Proving which of two geometries is lower

Example 1: diphosphane with its H3–P1–P2–H5 dihedral at 0°, in 6-31G*

A. Diphosphane (H₄P₂, SMILES PP, with its heavy atoms numbered from the left), with its H3–P1–P2–H5 dihedral at 180°. Its nuclei are fixed at these points, in Å:
P1 −1.069 −0.126 0
P2 1.069 0.126 0
H3 −1.275 0.821 −1.003
H4 −1.275 0.821 1.003
H5 1.275 −0.821 1.003
H6 1.275 −0.821 −1.003
We keep 14 electrons in 34 localized RHF/6-31G* orbitals, and freeze 20 core electrons. They are 7 filled, 5 empty valence and 22 outer. Its Hartree–Fock energy is −683.74422 hartree.

B. Diphosphane (H₄P₂, SMILES PP, with its heavy atoms numbered from the left), turned about its P1–P2 bond so that the dihedral H3–P1–P2–H5 is 0° (from 180°). The nuclei that differ from A's are at H5 1.05 1.095 −1.003; H6 1.05 1.097 1.002. We keep 14 electrons in 34 localized RHF/6-31G* orbitals, and freeze 20 core electrons. They are 7 filled, 5 empty valence and 22 outer. Its Hartree–Fock energy is −683.73426 hartree.

Each has a Hamiltonian H in its orbitals, defined by its integrals rounded to doubles. Let E(A) and E(B) be their lowest singlet energies, in this finite basis and not the continuum. They are in millihartree, each measured from its own Hartree–Fock energy as rounded above. Hartree–Fock means the solution that our iterations reach, which need not be the lowest. Bounds are proved, rounding errors included, and other numbers are only computed. The bounds on each energy are rounded outwards, and their sums and differences come from the printed numbers. A solve can stop short of its optimum, usually by under 0.1 millihartree, so two solves of the same program can differ slightly. We want the change in total energy from A to B, with the nuclei fixed. Hartree–Fock puts it at 9.96, so it is D = 9.96 + E(B) − E(A).

To gauge the correlation, we look at some of the strongest pair excitations, which move both electrons of a filled orbital i to an empty one a. Each couples to Hartree–Fock by K = (ia|ia) and lies Δ above it, so mixing in that one alone changes the energy by Δ/2 − √(Δ²/4 + K²).
A. Pair excitations: σ(P1–H3) → σ*(P1–H3) has K = 125 and Δ = 1314, which give −11.8; σ(P1–P2) → σ*(P1–P2) has K = 88 and Δ = 1111, which give −6.9.
B. Pair excitations: σ(P2–H6) → σ*(P2–H6) has K = 126 and Δ = 1315, which give −12.0; σ(P1–P2) → σ*(P1–P2) has K = 88 and Δ = 1124, which give −6.8.

A lower bound L comes from a semidefinite program that writes H − L as a sum of squares, plus terms that vanish at this electron number and spin. The P, Q and G conditions supply the squares O†O in which O is a sum of terms a_p a_q (P), of terms a†_p a†_q (Q), or of terms a†_p a_q and a constant (G). The T2′ condition supplies (C + u)†(C + u) + (C + v)(C + v)†, whose three-body parts cancel. Here C is a sum of cubic terms a†_p a_q a_r, and u and v are sums of single annihilators. We use the doublet part of T2′, in which C has spin ½ and is a sum of terms E_pq a_r, where E_pq = a†_p↑ a_q↑ + a†_p↓ a_q↓. The dual program minimizes the energy over one- and two-electron density matrices that give the vanishing terms a zero mean and no allowed square a negative one. No real state need have these relaxed density matrices. A square's mean is a quadratic form in its coefficients, so each condition says that this form's matrix has no negative eigenvalue. To write it, we normal-order the terms with respect to Hartree–Fock, and count distinct products of spin-orbital operators as orthonormal.

Upper bounds come from selected-CI trial states. For each energy we try two or more choices of orbitals and starting point, suggested by a rough solve with T2′ in full, and keep the most promising.

Errors don't cancel when we bound each energy separately: a lower bound on D needs lower bounds on the energies that it adds and upper bounds on those that it subtracts. We first compute a series of bounds on each energy, from cheap to costly. To see which of them matter for D, we then start from the cheapest and bring in the others one at a time. Each step goes where the slack is, as judged from the bounds already in use. We estimate each energy as its trial state's plus the second-order perturbation correction, and a bound's slack as its distance from that estimate. If a lower bound passes the estimate, we measure the slack from that bound instead. Where a second-order correction has too many terms to sum, we estimate it from a random sample of them. Until the sign of D is proved, we aim to prove the sign of its present estimate. A lower bound is raised by allowing T2′ on more index triples pqr, with any u and v. Occupied means filled in Hartree–Fock, and outer orbitals are the empty ones beyond the valence shells. We give the lowest eigenvalue of that T2′ matrix at the previous lower bound's relaxed density matrices, in thousandths. A negative eigenvalue is a violation, and any above −0.05 is shown as 0.

We start with the smallest trial states, and the lower bounds from P, Q and G alone:
energy | determinants | in | upper bound | correction | estimate | lower bound
E(A) | 996 | localized orbitals | −163.37 | −77.89 | −241.26 | −335.34
E(B) | 3,000 | localized orbitals | −200.55 | −41.47 | −242.02 | −333.96
So D ≥ 9.96 − 333.96 + 163.37 = −160.63 and D ≤ 9.96 − 200.55 + 335.34 = 144.75, and we estimate D ≈ 9.20.

Step 1, aiming to prove D > 0. The slack that we can reduce is 77.89 above E(A) and 91.94 below E(B).
We take the next lower bound on E(B), which allows T2′ on the 4312 triples with at least two indices occupied, where the lowest eigenvalue is −24.3. Then E(B) ≥ −295.87, which gains 38.09.
So D ≥ 9.96 − 295.87 + 163.37 = −122.54.

Step 2, aiming to prove D > 0. The slack that we can reduce is 77.89 above E(A) and 53.85 below E(B).
We take the next trial state for E(A), of about 5,000 determinants. Then E(A) ≤ −209.93, which gains 46.56, and the correction of −33.79 makes the estimate −243.72.
So D ≥ 9.96 − 295.87 + 209.93 = −75.98.

Step 3, aiming to prove D > 0. The slack that we can reduce is 33.79 above E(A) and 53.85 below E(B).
We take the next lower bound on E(B), which allows T2′ on the 14518 triples with q or r occupied, where the lowest eigenvalue is −8.9. Then E(B) ≥ −266.48, which gains 29.39.
So D ≥ 9.96 − 266.48 + 209.93 = −46.59.

Step 4, aiming to prove D > 0. The slack that we can reduce is 33.79 above E(A) and 24.46 below E(B).
We take the next trial state for E(A), of about 50,000 determinants. Then E(A) ≤ −233.25, which gains 23.32, and the correction of −14.61 makes the estimate −247.86.
So D ≥ 9.96 − 266.48 + 233.25 = −23.27.

Step 5, aiming to prove D > 0. The slack that we can reduce is 14.61 above E(A) and 24.46 below E(B).
We take the next lower bound on E(B), which allows T2′ on all 39304 triples, where the lowest eigenvalue is −6.1. Then E(B) ≥ −253.90, which gains 12.58.
So D ≥ 9.96 − 253.90 + 233.25 = −10.69.

Step 6, aiming to prove D > 0. The slack that we can reduce is 14.61 above E(A).
We take the next trial state for E(A), of about 1 million determinants. Then E(A) ≤ −244.42, which gains 11.17, and the correction of −6.30 makes the estimate −250.72.
So D ≥ 9.96 − 253.90 + 244.42 = 0.48.

That proves that A lies below B. We go on to narrow the interval.

Step 7. The slack that we can reduce is 84.62 below E(A), 6.30 above E(A) and 41.47 above E(B).
We take the next lower bound on E(A), which allows T2′ on the 4312 triples with at least two indices occupied, where the lowest eigenvalue is −25.2. Then E(A) ≥ −296.92, which gains 38.42.
So D ≤ 9.96 − 200.55 + 296.92 = 106.33.

Step 8. The slack that we can reduce is 46.20 below E(A), 6.30 above E(A) and 41.47 above E(B).
We take the next lower bound on E(A), which allows T2′ on the 14518 triples with q or r occupied, where the lowest eigenvalue is −8.4. Then E(A) ≥ −266.85, which gains 30.07.
So D ≤ 9.96 − 200.55 + 266.85 = 76.26.

Step 9. The slack that we can reduce is 16.13 below E(A), 6.30 above E(A) and 41.47 above E(B).
We take the next trial state for E(B), of about 15,000 determinants. Then E(B) ≤ −224.26, which gains 23.71, and the correction of −23.13 makes the estimate −247.39.
So D ≤ 9.96 − 224.26 + 266.85 = 52.55.

Step 10. The slack that we can reduce is 16.13 below E(A), 6.30 above E(A) and 23.13 above E(B).
We take the next trial state for E(B), of about 150,000 determinants. Then E(B) ≤ −238.29, which gains 14.03, and the correction of −11.21 makes the estimate −249.50.
So D ≤ 9.96 − 238.29 + 266.85 = 38.52.

Step 11. The slack that we can reduce is 16.13 below E(A), 6.30 above E(A) and 11.21 above E(B).
We take the next lower bound on E(A), which allows T2′ on all 39304 triples, where the lowest eigenvalue is −5.9. Then E(A) ≥ −254.17, which gains 12.68.
So D ≤ 9.96 − 238.29 + 254.17 = 25.84.

Step 12. The slack that we can reduce is 6.30 above E(A) and 11.21 above E(B).
We take the next trial state for E(B), of about 750,000 determinants. Then E(B) ≤ −243.63, which gains 5.34, and the correction of −8.00 makes the estimate −251.63.
So D ≤ 9.96 − 243.63 + 254.17 = 20.50.

Step 13. The slack that we can reduce is 6.30 above E(A) and 8.00 above E(B).
We take the next trial state for E(B), of about 1.7 million determinants. Then E(B) ≤ −245.81, which gains 2.18, and the correction of −5.42 makes the estimate −251.23.
So D ≤ 9.96 − 245.81 + 254.17 = 18.32.

Step 14. The slack that we can reduce is 6.30 above E(A).
We take the next trial state for E(A), of about 1.7 million determinants. Then E(A) ≤ −245.84, which gains 1.42, and the correction of −4.94 makes the estimate −250.78.
So D ≥ 9.96 − 253.90 + 245.84 = 1.90.

In the end 1.90 ≤ D ≤ 18.32, which is about 1.2 to 11.5 kcal/mol. The estimated slack that remains is 6.06 in the lower bounds and 10.36 in the upper bounds.

Example 2: TiClH₂⁺ with its Ti–H4 bond stretched to 2.00 Å (singlet), in 6-31G

The definitions and methods carry over from above, with every symbol now referring to this example.

A. TiClH₂⁺, trigonal planar at the metal. Its nuclei are fixed at these points, in Å:
Ti 0.012 −0.866 0
Cl −0.018 1.324 0
H3 1.521 −1.711 0
H4 −1.475 −1.751 0
We keep 12 electrons in 30 localized RHF/6-31G orbitals, and freeze 28 core electrons. They are 6 filled, 6 empty valence and 18 outer. Its Hartree–Fock energy is −1308.60546 hartree.

B. TiClH₂⁺, trigonal planar at the metal, with its Ti–H4 bond stretched from 1.73 to 2.00 Å. The nuclei that differ from A's are at H4 −1.706 −1.89 0. We keep 12 electrons in 30 localized RHF/6-31G orbitals, and freeze 28 core electrons. They are 6 filled, 6 empty valence and 18 outer. Its Hartree–Fock energy is −1308.58496 hartree.

Let E(A) and E(B) be their lowest singlet energies, in this finite basis and not the continuum. They are in millihartree, each measured from its own Hartree–Fock energy as rounded above. We want the change in total energy from A to B, with the nuclei fixed. Hartree–Fock puts it at 20.50, so it is D = 20.50 + E(B) − E(A).

A. Pair excitations: σ(Ti–H4) → σ*(Ti–H4) has K = 143 and Δ = 751, which give −26.3; σ(Ti–Cl) → σ*(Ti–Cl) has K = 65 and Δ = 1277, which give −3.3.
B. Pair excitations: σ(Ti–H4) → σ*(Ti–H4) has K = 141 and Δ = 611, which give −31.0; σ(Ti–H3) → σ*(Ti–H3) has K = 145 and Δ = 743, which give −27.3.

We start with the smallest trial states, and the lower bounds from P, Q and G alone:
energy | determinants | in | upper bound | correction | estimate | lower bound
E(A) | 2,000 | natural orbitals | −167.73 | −22.13 | −189.86 | −225.37
E(B) | 2,000 | natural orbitals | −176.07 | −24.97 | −201.04 | −238.54
So D ≥ 20.50 − 238.54 + 167.73 = −50.31 and D ≤ 20.50 − 176.07 + 225.37 = 69.80, and we estimate D ≈ 9.32.

Step 1, aiming to prove D > 0. The slack that we can reduce is 22.13 above E(A) and 37.50 below E(B).
We take the next lower bound on E(B), which allows T2′ on the 2808 triples with at least two indices occupied, where the lowest eigenvalue is −17.9. Then E(B) ≥ −229.85, which gains 8.69.
So D ≥ 20.50 − 229.85 + 167.73 = −41.62.

Step 2, aiming to prove D > 0. The slack that we can reduce is 22.13 above E(A) and 28.81 below E(B).
We take the next lower bound on E(B), which allows T2′ on the 13176 triples with at least one index occupied, where the lowest eigenvalue is −18.6. Then E(B) ≥ −210.60, which gains 19.25.
So D ≥ 20.50 − 210.60 + 167.73 = −22.37.

Step 3, aiming to prove D > 0. The slack that we can reduce is 22.13 above E(A) and 9.56 below E(B).
We take the next trial state for E(A), of about 10,000 determinants. Then E(A) ≤ −180.86, which gains 13.13, and the correction of −10.88 makes the estimate −191.74.
So D ≥ 20.50 − 210.60 + 180.86 = −9.24.

Step 4, aiming to prove D > 0. The slack that we can reduce is 10.88 above E(A) and 9.56 below E(B).
We take the next trial state for E(A), of about 200,000 determinants. Then E(A) ≤ −190.11, which gains 9.25, and the correction of −2.10 makes the estimate −192.21.
So D ≥ 20.50 − 210.60 + 190.11 = 0.01.

That proves that A lies below B. We go on to narrow the interval.

Step 5. The slack that we can reduce is 33.16 below E(A), 2.10 above E(A), 9.56 below E(B) and 24.97 above E(B).
We take the next lower bound on E(A), which allows T2′ on the 2808 triples with at least two indices occupied, where the lowest eigenvalue is −18.6. Then E(A) ≥ −216.08, which gains 9.29.
So D ≤ 20.50 − 176.07 + 216.08 = 60.51.

Step 6. The slack that we can reduce is 23.87 below E(A), 2.10 above E(A), 9.56 below E(B) and 24.97 above E(B).
We take the next trial state for E(B), of about 40,000 determinants. Then E(B) ≤ −196.99, which gains 20.92, and the correction of −5.84 makes the estimate −202.83.
So D ≤ 20.50 − 196.99 + 216.08 = 39.59.

Step 7. The slack that we can reduce is 23.87 below E(A), 2.10 above E(A), 7.77 below E(B) and 5.84 above E(B).
We take the next lower bound on E(A), which allows T2′ on the 13176 triples with at least one index occupied, where the lowest eigenvalue is −15.6. Then E(A) ≥ −198.13, which gains 17.95.
So D ≤ 20.50 − 196.99 + 198.13 = 21.64.

Step 8. The slack that we can reduce is 5.92 below E(A), 2.10 above E(A), 7.77 below E(B) and 5.84 above E(B).
We take the next lower bound on E(B), which allows T2′ on all 27000 triples, where the lowest eigenvalue is −2.9. Then E(B) ≥ −206.75, which gains 3.85.
So D ≥ 20.50 − 206.75 + 190.11 = 3.86.

Step 9. The slack that we can reduce is 5.92 below E(A), 2.10 above E(A) and 5.84 above E(B).
We take the next lower bound on E(A), which allows T2′ on all 27000 triples, where the lowest eigenvalue is −1.8. Then E(A) ≥ −194.92, which gains 3.21.
So D ≤ 20.50 − 196.99 + 194.92 = 18.43.

Step 10. The slack that we can reduce is 2.10 above E(A) and 5.84 above E(B).
We take the next trial state for E(B), of about 200,000 determinants. Then E(B) ≤ −200.78, which gains 3.79, and the correction of −2.42 makes the estimate −203.20.
So D ≤ 20.50 − 200.78 + 194.92 = 14.64.

Step 11. The slack that we can reduce is 2.10 above E(A) and 2.42 above E(B).
We take the next trial state for E(B), of about 1 million determinants. Then E(B) ≤ −202.53, which gains 1.75, and the correction of −0.94 makes the estimate −203.47.
So D ≤ 20.50 − 202.53 + 194.92 = 12.89.

Step 12. The slack that we can reduce is 2.10 above E(A) and 0.94 above E(B).
We take the next trial state for E(A), of about 1 million determinants. Then E(A) ≤ −191.53, which gains 1.42, and the correction of −0.65 makes the estimate −192.18.
So D ≥ 20.50 − 206.75 + 191.53 = 5.28.

Step 13. The slack that we can reduce is 0.65 above E(A) and 0.94 above E(B).
We take the next trial state for E(B), of about 1.8 million determinants. Then E(B) ≤ −202.89, which gains 0.36, and the correction of −0.58 makes the estimate −203.47.
So D ≤ 20.50 − 202.89 + 194.92 = 12.53.

Step 14. The slack that we can reduce is 0.65 above E(A).
We take the next trial state for E(A), of about 2.5 million determinants. Then E(A) ≤ −191.89, which gains 0.36, and the correction of −0.32 makes the estimate −192.21.
So D ≥ 20.50 − 206.75 + 191.89 = 5.64.

In the end 5.64 ≤ D ≤ 12.53, which is about 3.5 to 7.9 kcal/mol. The estimated slack that remains is 5.99 in the lower bounds and 0.90 in the upper bounds.

Example 3: methylgermane with its C–Ge bond stretched to 2.75 Å, in 6-31G

The definitions and methods carry over from above, with every symbol now referring to this example.

A. Methylgermane (CH₆Ge, SMILES C[GeH3]). Its nuclei are fixed at these points, in Å:
C 0 1.569 0
Ge 0 −0.39 0
H3 1.017 1.954 0
H4 −0.508 1.954 0.88
H5 −0.508 1.954 −0.88
H6 0.695 −0.935 1.204
H7 −1.391 −0.935 0
H8 0.695 −0.935 −1.204
We keep 14 electrons in 33 localized RHF/6-31G orbitals, and freeze 30 core electrons. They are 7 filled, 7 empty valence and 19 outer. Its Hartree–Fock energy is −2116.34605 hartree.

B. Methylgermane (CH₆Ge, SMILES C[GeH3]), with its C–Ge bond stretched from 1.96 to 2.75 Å. The nuclei that differ from A's are at Ge 0 −1.181 0; H6 0.695 −1.726 1.204; H7 −1.391 −1.726 0; H8 0.695 −1.726 −1.204. We keep 14 electrons in 33 localized RHF/6-31G orbitals, and freeze 30 core electrons. They are 7 filled, 7 empty valence and 19 outer. Its Hartree–Fock energy is −2116.26201 hartree.

Let E(A) and E(B) be their lowest singlet energies, in this finite basis and not the continuum. They are in millihartree, each measured from its own Hartree–Fock energy as rounded above. We want the change in total energy from A to B, with the nuclei fixed. Hartree–Fock puts it at 84.04, so it is D = 84.04 + E(B) − E(A).

A. Pair excitations: σ(C–H3) → σ*(C–H3) has K = 156 and Δ = 1693, which give −14.3; σ(Ge–H7) → σ*(Ge–H7) has K = 120 and Δ = 1252, which give −11.4.
B. Pair excitations: σ(C–Ge) → σ*(C–Ge) has K = 121 and Δ = 497, which give −27.9; σ(C–H3) → σ*(C–H3) has K = 157 and Δ = 1702, which give −14.4.

We start with the smallest trial states, and the lower bounds from P, Q and G alone:
energy | determinants | in | upper bound | correction | estimate | lower bound
E(A) | 3,000 | localized orbitals | −164.59 | −20.53 | −185.12 | −239.10
E(B) | 3,000 | localized orbitals | −184.54 | −19.17 | −203.71 | −257.11
So D ≥ 84.04 − 257.11 + 164.59 = −8.48 and D ≤ 84.04 − 184.54 + 239.10 = 138.60, and we estimate D ≈ 65.45.

Step 1, aiming to prove D > 0. The slack that we can reduce is 20.53 above E(A) and 53.40 below E(B).
We take the next lower bound on E(B), which allows T2′ on the 4165 triples with at least two indices occupied, where the lowest eigenvalue is −28.3. Then E(B) ≥ −230.41, which gains 26.70.
So D ≥ 84.04 − 230.41 + 164.59 = 18.22.

That proves that A lies below B. We go on to narrow the interval.

Step 2. The slack that we can reduce is 53.98 below E(A), 20.53 above E(A), 26.70 below E(B) and 19.17 above E(B).
We take the next lower bound on E(A), which allows T2′ on the 4165 triples with at least two indices occupied, where the lowest eigenvalue is −26.2. Then E(A) ≥ −206.18, which gains 32.92.
So D ≤ 84.04 − 184.54 + 206.18 = 105.68.

Step 3. The slack that we can reduce is 21.06 below E(A), 20.53 above E(A), 26.70 below E(B) and 19.17 above E(B).
We take the next lower bound on E(B), which allows T2′ on the 18361 triples with at least one index occupied, where the lowest eigenvalue is −9.0. Then E(B) ≥ −209.16, which gains 21.25.
So D ≥ 84.04 − 209.16 + 164.59 = 39.47.

Step 4. The slack that we can reduce is 21.06 below E(A), 20.53 above E(A), 5.45 below E(B) and 19.17 above E(B).
We take the next lower bound on E(A), which allows T2′ on the 18361 triples with at least one index occupied, where the lowest eigenvalue is −7.4. Then E(A) ≥ −189.38, which gains 16.80.
So D ≤ 84.04 − 184.54 + 189.38 = 88.88.

Step 5. The slack that we can reduce is 4.26 below E(A), 20.53 above E(A), 5.45 below E(B) and 19.17 above E(B).
We take the next trial state for E(A), of about 15,000 determinants. Then E(A) ≤ −177.00, which gains 12.41, and the correction of −9.27 makes the estimate −186.27.
So D ≥ 84.04 − 209.16 + 177.00 = 51.88.

Step 6. The slack that we can reduce is 3.11 below E(A), 9.27 above E(A), 5.45 below E(B) and 19.17 above E(B).
We take the next trial state for E(B), of about 60,000 determinants. Then E(B) ≤ −200.79, which gains 16.25, and the correction of −4.36 makes the estimate −205.15.
So D ≤ 84.04 − 200.79 + 189.38 = 72.63.

Step 7. The slack that we can reduce is 3.11 below E(A), 9.27 above E(A), 4.01 below E(B) and 4.36 above E(B).
We take the next trial state for E(A), of about 300,000 determinants. Then E(A) ≤ −184.15, which gains 7.15, and the correction of −2.23 makes the estimate −186.38.
So D ≥ 84.04 − 209.16 + 184.15 = 59.03.

Step 8. The slack that we can reduce is 3.00 below E(A), 2.23 above E(A), 4.01 below E(B) and 4.36 above E(B).
We take the next trial state for E(B), of about 300,000 determinants. Then E(B) ≤ −203.32, which gains 2.53, and the correction of −2.18 makes the estimate −205.50.
So D ≤ 84.04 − 203.32 + 189.38 = 70.10.

Step 9. The slack that we can reduce is 3.00 below E(A), 2.23 above E(A), 3.66 below E(B) and 2.18 above E(B).
We take the next lower bound on E(B), which allows T2′ on all 35937 triples, where the lowest eigenvalue is −1.4. Then E(B) ≥ −207.11, which gains 2.05.
So D ≥ 84.04 − 207.11 + 184.15 = 61.08.

Step 10. The slack that we can reduce is 3.00 below E(A), 2.23 above E(A) and 2.18 above E(B).
We take the next lower bound on E(A), which allows T2′ on all 35937 triples, where the lowest eigenvalue is −0.7. Then E(A) ≥ −187.91, which gains 1.47.
So D ≤ 84.04 − 203.32 + 187.91 = 68.63.

Step 11. The slack that we can reduce is 2.23 above E(A) and 2.18 above E(B).
We take the next trial state for E(A), of about 1.5 million determinants. Then E(A) ≤ −185.57, which gains 1.42, and the correction of −1.10 makes the estimate −186.67.
So D ≥ 84.04 − 207.11 + 185.57 = 62.50.

Step 12. The slack that we can reduce is 2.18 above E(B).
We take the next trial state for E(B), of about 1.5 million determinants. Then E(B) ≤ −204.68, which gains 1.36, and the correction of −1.03 makes the estimate −205.71.
So D ≤ 84.04 − 204.68 + 187.91 = 67.27.

In the end 62.50 ≤ D ≤ 67.27, which is about 39.2 to 42.2 kcal/mol. The estimated slack that remains is 2.64 in the lower bounds and 2.13 in the upper bounds.